Size consistency of a 2-RDM bound: one C–N σ bond and one lone pair of allylamine with its C3–N bond stretched to 2.05 Å, far from a copy

A. Allylamine (C₃H₇N, SMILES C=CCN, with its heavy atoms numbered from the left), with its C3–N bond stretched from 1.46 to 2.05 Å. We keep 4 electrons in 3 delocalized RHF/6-31G* orbitals, named by their main parts, and freeze the other 28. Filled in the mean field: 1 = sp(N) + σ(C3–N), 2 = sp(N) − σ(C3–N). Empty: 3 = σ*(C3–N).

B is a copy of A, with orbitals 4, 5 and 6.

H = Σ h_pq E_pq + ½ Σ (pq|rs)(E_pq E_rs − δ_qr E_ps), where E_pq = a_p†a_q + b_p†b_q, and a and b annihilate up and down electrons. Our bounds are for this finite model, defined by these rounded integrals, with h_pq = h_qp, (pq|rs) = (qp|rs) = (rs|pq) and all others zero. All energies are in millihartree.
h11 = −2142, h22 = −1839, h33 = −1445, h44 = −2142, h55 = −1839, h66 = −1445, h12 = −95, h13 = 266, h23 = −217, h45 = −95, h46 = 266, h56 = −217
(11|11) = 637, (11|22) = 515, (11|33) = 486, (22|22) = 519, (22|33) = 454, (33|33) = 545, (44|44) = 637, (44|55) = 515, (44|66) = 486, (55|55) = 519, (55|66) = 454, (66|66) = 545
(12|12) = 91, (13|13) = 90, (23|23) = 105, (45|45) = 91, (46|46) = 90, (56|56) = 105
(11|12) = 50, (11|13) = −111, (11|23) = 58, (22|12) = 45, (22|13) = −53, (22|23) = 74, (33|12) = −42, (33|13) = −13, (33|23) = −20, (44|45) = 50, (44|46) = −111, (44|56) = 58, (55|45) = 45, (55|46) = −53, (55|56) = 74, (66|45) = −42, (66|46) = −13, (66|56) = −20
(12|13) = −27, (12|23) = 49, (13|23) = −68, (45|46) = −27, (45|56) = 49, (46|56) = −68

A and B are so far apart that they don't interact, but we treat them as one system, with one electron removed, so N = 7. Does the error of a lower bound add over the two, and how cheaply can we bound the energy E of the lowest doublet to within 1, using no density matrix that covers a whole molecule? The variational 2-RDM (two-electron reduced density matrix) lower bound, or bootstrap, is a semidefinite program. Its unknowns are the one- and two-body moments (expectation values), and it minimizes ⟨H⟩ under conditions that the true state meets. The moments that it finds, the minimizer, need not be those of any state. They can be taken real, and averaged over spin rotations, the changes of orbitals' signs that leave H unchanged and a common phase of A's orbitals. For an open shell, averaging over rotations makes the program smaller but the bound weaker. We start with the sum rules ⟨N⟩ = 7, ⟨E_pq N⟩ = 7⟨E_pq⟩ and ⟨S²⟩ = ¾, and with ⟨O†O⟩ ≥ 0 for every O that removes two electrons (the P condition), adds two (Q) or moves one (G). At each step we try further conditions, going on to larger ones, up to a limit, if none gains much. We shortlist them by their results, and from that list keep the cheapest that meets the target, or else the cheapest that gains at least nine tenths as much as the best.

For orbital 1, say, α1 = a1†a1, β1 = b1†b1, α1′ = 1 − α1, n1 = E11, m1 = 2 − n1, q1 = n1 − 1, S1 is its spin, and z1, s1 and d1 project on zero, single and double occupation. A configuration lists the number of electrons in each orbital. The upper bound comes from a trial state, here an equal mixture of the two degenerate lowest doublet eigenvectors, at −9554.60. Its main configurations, with their weights rounded down, are 220210 43.3%, 210220 43.3%, 201220 1.4%, 220201 1.4%, 220120 1.3%, 120220 1.3%. Numbers are computed in floating point unless they are called proved. Proved bounds are rounded outwards. Unproved energies and gains can be off by 1 in their last digit, as we round them so that they add up. Working uses the printed numbers, an expectation value given without working uses the unrounded moments, and a 0 may be a small number rounded.

The best way to share the electrons is A with 3 electrons and spin ½, at −4590.98, and B with 4 electrons and spin 0, at −4963.62, or the reverse. On each alone, P, Q and G leave gaps of 0.03 and 0.00, which add up to 0.03. H has no terms that link A and B, so equally good minimizers can differ in the moments that do, and a difference or violation there may cost no energy.

Step 1. P, Q and G give −9611.56, which leaves a gap of 56.96. We show a few of the moments, rounded, in units of 10⁻³. We mostly pick ones that differ a lot from the trial state's, or that a test below depends on.
moment | meaning | trial state | minimizer
n3 | electrons in σ*(C3–N) of A | 79 | 130
n6 | electrons in σ*(C3–N) of B | 79 | 130
s5 | orbital 5 singly occupied | 477 | 532
m4n6 | holes in orbital 4 times electrons in σ*(C3–N) of B | 51 | 94
q5n6 | excess electrons in orbital 5 times electrons in σ*(C3–N) of B | −32 | −114
E32² | a pair from orbital 2 to σ*(C3–N) of A | −153 | −241
E65² | a pair from orbital 5 to σ*(C3–N) of B | −153 | −241
Against the trial state, the minimizer changes the terms of H that move no electrons by −51.6. Among the others, it saves most on moving a pair from orbital 2 to σ*(C3–N) of A (−9.3), then a pair from orbital 5 to σ*(C3–N) of B (−9.3), then a pair from orbital 1 to σ*(C3–N) of A (−6.1).

From the trial state to the minimizer, A's mean number of electrons goes 3.5000 → 3.5000, its variance 0.2500 → 0.0464 and its squared spin 0.3750 → 0.4258. A's energy changes by −28.48, and B's by −28.48.

At each step we separately build a bound on each molecule's own energy, and may reserve a numbered test for one of them, even if other kinds of test promise more. To find the other numbered tests, we scan thousands of simple inequalities at the minimizer, and pick a few that it breaks, favouring short ones with a large estimated gain. For contrast, we sometimes add one that it meets.

Erdahl's T1 condition is ⟨O†O + OO†⟩ ≥ 0 for any sum O of products of three annihilators. The three-body terms cancel.
(1) This tests a diagonal element of T1 on orbital 5 and σ*(C3–N) of B, with u = a5b5a6, writing (u,v) for ⟨u†v + vu†⟩.
(u,u) = ⟨α5β5α6 + α5′β5′α6′⟩ = ⟨1 − α5 − β5 − α6 + α5β5 + α5α6 + β5α6⟩ = 1000 − 716 − 716 − 65 + 450 + 3 + 5 = −39, which is impossible. The trial state gives 11.5.

(2) X = q5 + n6 − m4, the electrons in molecule B less 3, takes integer values, so X² ≥ X.
⟨X⟩ = ⟨q5 + n6 − m4⟩ = 431 + 130 − 61 = 500
⟨X²⟩ = ⟨1 + m4 + n6 + 2 z4 − s5 + 2 d6 − 2 m4q5 − 2 m4n6 + 2 q5n6⟩ = 1000 + 61 + 130 + 2(13) − 532 + 2(54) − 2(40) − 2(94) + 2(−114) = 297
⟨½X(X − 1)⟩ = ½(297) − ½(500) = −101.5, which is impossible. The trial state gives 0.

(3) Let F be the part of H on molecule B.
Diagonalizing it for each number of electrons and spin that can occur there, and rounding down to eighths, shows that F is at least: (0, 0) 0, (1, ½) −2233.25, (2, 0) −3726.125, (2, 1) −3644, (3, ½) −4591, (3, 3/2) −4257, (4, 0) −4963.625, (4, 1) −4779.375, (5, ½) −4689.5, (6, 0) −3903.
With X = n4 + n5 + n6 − 3, it follows that F ≥ L = −4591 − 373 X. This is a subsystem constraint.
As plain numbers, the minimizer has ⟨F⟩ = −4805.78 and ⟨X⟩ = 0.5, so ⟨F − L⟩ = −4805.78 + 4591 + 373(0.5) = −28.28, which is impossible. The trial state gives 0.2.

T2 is like T1, but for products of a creator followed by two annihilators. Braces limit O to some orbitals. Three sets in braces give the orbitals for each of O's three factors. Doublet or quartet limits O to that spin. We can ask that a few orbitals have a positive reduced density matrix, with only the electron numbers and spins that the other orbitals can complete. Its higher moments are new unknowns, shared with any other condition on those orbitals.
A condition's cost is its number of Lagrange multipliers: one for an equation or inequality, and r(r + 1)/2 for each spin block with r rows, which makes 2034 for P, Q and G. Its least eigenvalue is that of its matrix at the current minimizer, in the moments' units, with a row for each distinct product of operators. Its gain is the rise in the bound when we add it and solve again. A density matrix has a row for each allowed state. Higher moments are chosen to make the least eigenvalue as large as possible, even where kept conditions share them.
We usually include T1 or T2 on one whole molecule, drawn at random. To search for good orbitals for another condition, we estimate the gains of many choices, solve with up to three of the most promising, and list the best. Other candidates may just take the orbitals of a numbered test. In all we solve with 15 conditions, and list 9.
condition | cost | least eigenvalue | gain
(3) alone | 1 | – | 28.28
T1 on {5,6} | 3 | −40 | 9.49
density matrix of {5,6} | 15 | −10 | 9.55
(2) for every choice of orbitals | 20 | – | 50.35
doublet T1 on {6}{4,5}{4,5,6} | 21 | −43 | 15.67
T1 on {1,2,3} | 37 | −43 | 22.38
T2 on {1,2} | 39 | 10 | 0.00
quartet T2 on {4,5,6}†{1,3}{2,3} | 45 | −18 | 0.15
T2 on {1,2,3} | 423 | −4.7 | 0.13
We keep (2) for every choice of orbitals, and the gap falls to 6.61.

Step 2. The unit is now 10⁻⁴.
moment | meaning | trial state | minimizer
d6 | σ*(C3–N) of B doubly occupied | 243 | 312
n3m4 | electrons in σ*(C3–N) of A times holes in orbital 4 | 39 | 327
n3n6 | electrons in σ*(C3–N) of A times electrons in σ*(C3–N) of B | 61 | 389
S2·S5 | spin correlation of orbital 2 and orbital 5 | 0 | 60
E31² | a pair from orbital 1 to σ*(C3–N) of A | −1307 | −1695

A's mean number of electrons goes 3.5000 → 3.5000, its variance 0.2500 → 0.2500 and its squared spin 0.3750 → 0.3636. A's energy changes by −3.303, and B's by −3.303.

(4) This tests the amplitude for moving an electron from orbital 5 to σ*(C3–N) of B with the T2 operators u = b6†a5a6, v = b6†a4a6 and w = b5†a5a6.
(u,u) = ⟨α5α6β6′ + α5′α6′β6⟩ = ⟨β6 + α5α6 − α5β6 − α6β6⟩ = 422 + 115 − 161 − 312 = 64
(v,v) = ⟨α4α6β6′ + α4′α6′β6⟩ = ⟨α6 − α4′α6 + α4′β6 − α6β6⟩ = 422 − 176 + 139 − 312 = 73
(w,w) = ⟨α5β5′α6 + α5′β5α6′⟩ = ⟨β5 − α5β5 + α5α6 − β5α6⟩ = 7340 − 4995 + 115 − 161 = 2299
(u,v) = ⟨a5†a4α6 − a5†a4β6⟩ = 168 − 95 = 73
(u,w) = ⟨b6†b5 − b6†b5α5 − b6†b5α6⟩ = 324 − (−124) − (−19) = 467
(v,w) = ⟨−a5†b6†b5a4⟩ = 152
For O = 7u − 3v − w, (O,O) = 49(64) + 9(73) + 2299 − 42(73) − 14(467) + 6(152) = −2600, which is impossible. The trial state gives 415.

(5) Let T = S1 + S2 + S3, the spin of molecule A, and R = S − T. They must couple to spin ½, so T·S = ½(S² + T² − R²) is 0 if T² = 0, and otherwise has these ranges: T² = ¾, −¼ to ¾; T² = 2, −½ to 1; T² = 15/4, −¾ to 5/4. So T² − T·S ≥ 0.
⟨T·R⟩ = ⟨S1·S4 + S1·S5 + S1·S6 + S2·S4 + S2·S5 + S2·S6 + S3·S4 + S3·S5 + S3·S6⟩ = 2 + (−20) + 2 + (−20) + 60 + 41 + 2 + 41 + 4 = 112
With T·S = T² + T·R, ⟨T² − T·S⟩ = ⟨−T·R⟩ = −112, which is impossible. The trial state gives 0.

The Brillouin conditions are ⟨[H, E_pq]⟩ = 0, which holds in any eigenstate.
We solve with 13 conditions, and list 9.
condition | cost | least eigenvalue | gain
(4) alone | 1 | – | 0.30
(3) alone | 1 | – | 2.09
(5) alone | 1 | – | 0.61
(5) for every choice of orbitals | 10 | – | 0.61
Brillouin conditions | 15 | – | 0.00
doublet T1 on {1,2,3} | 36 | −45 | 0.87
T2 on {5,6} | 39 | −30 | 0.08
quartet T2 on {4,5,6} | 45 | −52 | 0.75
T2 on {4,5,6} | 423 | −52 | 1.42
We keep (3) alone, and the gap falls to 4.52.

Step 3.
moment | meaning | trial state | minimizer
q2 | excess electrons in orbital 2 | 4684 | 1480
s5 | orbital 5 singly occupied | 4770 | 1517
S2·S3 | spin correlation of orbital 2 and σ*(C3–N) of A | −63 | −110
E65² | a pair from orbital 5 to σ*(C3–N) of B | −1529 | −2826
E32m2 | an electron from orbital 2 to σ*(C3–N) of A, times holes in orbital 2 | 837 | 1371

A's mean number of electrons goes 3.5000 → 3.1602, its variance 0.2500 → 0.1345 and its squared spin 0.3750 → 0.6148. A's energy changes by +122.44, and B's by −126.96.

(6) This tests the amplitude for moving an electron from orbital 2 to σ*(C3–N) of A with the T2 operators u = b3†a2a3, v = b3†a1a3 and w = b2†a2a3.
(u,u) = ⟨α2α3β3′ + α2′α3′β3⟩ = ⟨β3 + α2α3 − α2β3 − α3β3⟩ = 393 + 109 − 182 − 196 = 124
(v,v) = ⟨α1α3β3′ + α1′α3′β3⟩ = ⟨α3 − α1′α3 + α1′β3 − α3β3⟩ = 393 − 193 + 119 − 196 = 123
(w,w) = ⟨α2β2′α3 + α2′β2α3′⟩ = ⟨β2 − α2β2 + α2α3 − β2α3⟩ = 5740 − 1806 + 109 − 182 = 3861
(u,v) = ⟨a2†a1α3 − a2†a1β3⟩ = 143 − 23 = 120
(u,w) = ⟨b3†b2 − b3†b2α2 − b3†b2α3⟩ = 707 − 21 − (−60) = 746
(v,w) = ⟨−a2†b3†b2a1⟩ = 263
For O = 6u − 3v − w, (O,O) = 36(124) + 9(123) + 3861 − 36(120) − 12(746) + 6(263) = −2262, which is impossible. The trial state gives 286.

We solve with 11 conditions, and list 7.
condition | cost | least eigenvalue | gain
(6) alone | 1 | – | 0.35
doublet T1 on {1,2,3} | 36 | −54 | 1.10
T1 on {1,2,3} | 37 | −54 | 1.27
T1 on {4,5,6} | 37 | −23 | 0.00
T2 on {2,3} | 39 | −20 | 0.04
(6) for every choice of orbitals | 120 | – | 0.35
quartet T2 on {1,2,3}†{1,3,5}{2,3,5} | 171 | −61 | 0.90
The last addition has raised the gain of doublet T1 on {1,2,3} from 0.87 to 1.10. We keep T1 on {1,2,3}, and the gap falls to 3.25.

Step 4.
moment | meaning | trial state | minimizer
q2 | excess electrons in orbital 2 | 4684 | 1238
s2 | orbital 2 singly occupied | 4770 | 8262
s5 | orbital 5 singly occupied | 4770 | 1268
E65² | a pair from orbital 5 to σ*(C3–N) of B | −1529 | −2864
E32m2 | an electron from orbital 2 to σ*(C3–N) of A, times holes in orbital 2 | 837 | 1300
Against the trial state, the minimizer changes the terms of H that move no electrons by +10.5. Among the others, it saves most on moving a pair from orbital 5 to σ*(C3–N) of B (−14.0), then an electron from orbital 1 to σ*(C3–N) of A (−13.0), then an electron from orbital 2 to σ*(C3–N) of A (−8.7).

A's mean number of electrons goes 3.5000 → 3.1339, its variance 0.2500 → 0.1160 and its squared spin 0.3750 → 0.6496. A's energy changes by +133.50, and B's by −136.75.

(7) An orbital that is empty or doubly occupied acts as a spin ½ (Anderson's pseudospin), which adding a pair flips. W = ¼[(n4 − 1)(n5 − 1) + (E45² + E54²)] is a product of the pseudospins of orbitals 4 and 5. It is ¼ or −¾ if neither is singly occupied, and otherwise 0. So W ≤ ¼(1 − s5).
⟨¼(1 − s5) − W⟩ = ⟨¼ − ¼ q5 − ¼ s5 + ¼ m4q5 − ½ E54²⟩ = 2500 − ¼(8105) − ¼(1268) + ¼(218) − ½(225) ≈ 99, so it holds. The trial state gives 175.

(8) This tests the amplitude for moving an electron from orbital 2 to σ*(C3–N) of A with the T2 operators u = b3†a2a3, v = b3†a1a3, w = b2†a2a3 and x = b1†a2a3.
(u,u) = ⟨α2α3β3′ + α2′α3′β3⟩ = ⟨β3 + α2α3 − α2β3 − α3β3⟩ = 160
(v,v) = ⟨α1α3β3′ + α1′α3′β3⟩ = ⟨α3 − α1′α3 + α1′β3 − α3β3⟩ = 135
(w,w) = ⟨α2β2′α3 + α2′β2α3′⟩ = ⟨β2 − α2β2 + α2α3 − β2α3⟩ = 4065
(x,x) = ⟨β1′α2α3 + β1α2′α3′⟩ = ⟨1 − β1′ − α2 − α3 + β1′α2 + β1′α3 + α2α3⟩ = 4170
(u,v) = ⟨a2†a1α3 − a2†a1β3⟩ = 121
(u,w) = ⟨b3†b2 − b3†b2α2 − b3†b2α3⟩ = 698
(u,x) = ⟨b3†b1 − b3†b1α2 − b3†b1α3⟩ = −344
(v,w) = ⟨−a2†b3†b2a1⟩ = 271
(v,x) = ⟨−a2†b3†b1a1⟩ = −220
(w,x) = ⟨b2†b1 − b2†b1α2 − b2†b1α3⟩ = 22
For O = 15u − 7v − 2w + x, (O,O) = 225(160) + 49(135) + 4(4065) + 4170 − 210(121) − 60(698) + 30(−344) + 28(271) − 14(−220) − 4(22) = −3985, which is impossible. The trial state gives 683. Mixing in 3985/4668 ≈ 85% of the trial state would repair it, so alone it can close at most that much of the gap.

(9) Let F be the part of H on molecule A.
Diagonalizing it for each number of electrons and spin that can occur there shows that F is at least: (0, 0) 0, (1, ½) −2233.25, (2, 0) −3726.125, (2, 1) −3644, (3, ½) −4591, (3, 3/2) −4257, (4, 0) −4963.625, (4, 1) −4779.375, (5, ½) −4689.5, (6, 0) −3903.
With X = n1 + n2 + n3 − 3 and T = S1 + S2 + S3, it follows that F ≥ L = −4660 − 558 X + 254 X² + 92 T².
As plain numbers, the minimizer has ⟨F⟩ = −4643.8, ⟨X⟩ = 0.1339, ⟨X²⟩ = 0.1339 and ⟨T²⟩ = 0.6496, so ⟨F − L⟩ = −4643.8 + 4660 + 558(0.1339) − 254(0.1339) − 92(0.6496) ≈ −2.86, which is impossible. The trial state gives 0.2.

We solve with 14 conditions, and list 10.
condition | cost | least eigenvalue | gain
(8) alone | 1 | – | 0.18
(9) alone | 1 | – | 2.85
Brillouin conditions | 15 | – | 0.00
doublet T1 on {1,2,3} | 36 | 0 | 0.00
T1 on {4,5,6} | 37 | −25 | 0.00
T2 on {5,6} | 39 | −10 | 0.00
quartet T2 on {1,2,3} | 45 | −16 | 0.25
T2 on {1,2,3}†{3}{1,2} | 99 | −15 | 0.23
doublet T1 on {6}{4,5}{1,2,4,5,6} | 105 | −53 | 0.00
T2 on {4,5,6} | 423 | −20 | 0.00
The last addition has cut the gain of doublet T1 on {1,2,3} from 1.10 to 0.00. We keep (9) alone, and the gap falls to 0.40.

In place of our additions, the density matrices of {1,2,3} and {4,5,6} would treat each molecule exactly, cost 208 and leave 0.00. Since H conserves A's number of electrons, we could also fix it with further sum rules, and take the least of the bounds for all possible numbers. For those nearest the trial state's, P, Q and G alone then give −8415.46 for 2, −9554.67 for 3, −9554.67 for 4 and −8415.46 for 5.

T2′ extends T2 by letting each of its two squares add its own single annihilators, on any of the same orbitals, to O.
Our four additions cost 59, and meet the target. Leaving out each addition in turn would lose 8.01, 4.12, 3.65 and 2.85. For comparison, P, Q and G would leave 15.89 with all of T1 at a cost of 2695, or 49.29 with all of T2′ at a cost of 30201.

For the member of the multiplet with Sz = S, which S₊ annihilates, instead of the average over rotations, P, Q and G alone would cost 5772 and leave an energy gap of 41.64.

For the conditions that we kept, the Lagrange multipliers write H as a constant plus terms with nonnegative expectation values (a sum-of-squares certificate, too long to print). Rounding them and the trial state, checking in exact arithmetic and rounding the result outwards proves −9555.01 ≤ E ≤ −9554.60.
Evaluating the certificate in the trial state shows where the remaining gap is, rounded so as to add up: 0.20 in (3) and 0.20 in (9). The other conditions have under 0.01 each.